The Neumann gap of a decomino

· · · A · ·
· B C D E F
G H · I J ·

With ∂ψ/∂n = 0 on the boundary of these 10 unit squares, the continuum −∇² has λ₁ = 0. Bound λ₂. How good are the upper bounds from its area and moments?

Bounds are rounded outwards (lower ones down, upper ones up). Widths and ratios come from the printed bounds.

Let m be the mean of ψ on a square. Over adjacent pairs, Σ(m − m′)² ≤ ∫|∇ψ|², and the variance within the squares is at most ∫|∇ψ|²/π². Adding the variances between and within them gives 1/λ₂ ≤ 1/a + 1/π², where a is the gap of the squares' graph Laplacian.

Dropping IJ leaves a tree. Join every pair of squares by its path. By Cauchy–Schwarz, 10/a is at most the largest total length of the paths through one link.

link | smaller side | sizes | each side's summed distances to it | total length
CD | BCGH | 4, 6 | 6, 7 | 4×6 + 6×6 + 4×7 = 88
BC | BGH | 3, 7 | 3, 13 | 3×7 + 7×3 + 3×13 = 81
DE | EFJ | 3, 7 | 2, 12 | 3×7 + 7×2 + 3×12 = 71
BH | GH | 2, 8 | 1, 20 | 2×8 + 8×1 + 2×20 = 64
GH | G | 1, 9 | 0, 28 | 9 + 28 = 37
EF | F | 1, 9 | 0, 20 | 9 + 20 = 29
EJ | J | 1, 9 | 0, 20 | 9 + 20 = 29
AD | A | 1, 9 | 0, 16 | 9 + 16 = 25
DI | I | 1, 9 | 0, 16 | 9 + 16 = 25

So a ≥ 5/44 and λ₂ ≥ 0.112. The full Laplacian has the diagonal (1, 2, 2, 4, 3, 1, 1, 2, 2, 2). With 0.165 taken off it, the pivots are 0.835, 1.84, 1.29, 1.86, 2.30, 0.400, 0.835, −0.280, 1.44, 0.012. Only H's is negative, so a > 0.165 and λ₂ ≥ 0.162. From above, try a bilinear ψ with these corner values:

  ·   ·   ·  −7  −6   ·   ·
  ·  16  10  −3  −9 −15 −16
 24  20  13  −4 −11 −14 −16
 24  22  21 −10 −11 −13   ·

Summed from A to J, ∫|∇ψ|² = (88 + 328 + 1372 + 268 + 132 + 16 + 64 + 282 + 186 + 40)/6 = 1388/3, ∫ψ² = (1438 + 7996 + 1258 + 1774 + 5466 + 8380 + 18256 + 13128 + 3000 + 5422)/36 = 33059/18 and ∫ψ = −3/2. Without its mean, ψ gives λ₂ ≤ 0.252. On triangles of diameter h, Crouzeix–Raviart elements with Liu's correction, and conforming linear ones, give these lower and upper bounds:

h | edges | lower | upper | width/upper | time
1 | 70 | 0.188 | 0.256 | 27% | 6 ms
1/2 | 260 | 0.204 | 0.231 | 12% | 10 ms
1/4 | 1000 | 0.211 | 0.223 | 5.4% | 30 ms
1/8 | 3920 | 0.2146 | 0.2188 | 1.9% | 0.2 s (also bounding λ₃ to λ₆)

From the picture's lower left corner, the centroid is (31/10, 6/5), the variances of x and y are 697/300 and 37/75, and their covariance is 7/25. So 4x + y, less its mean, gives λ₂ ≤ 0.426, which is 1.9 times the table's 0.2188. The disc of equal area (Szegő–Weinberger) gives 1.8412²π/10 ≤ 1.07, or 4.9 times.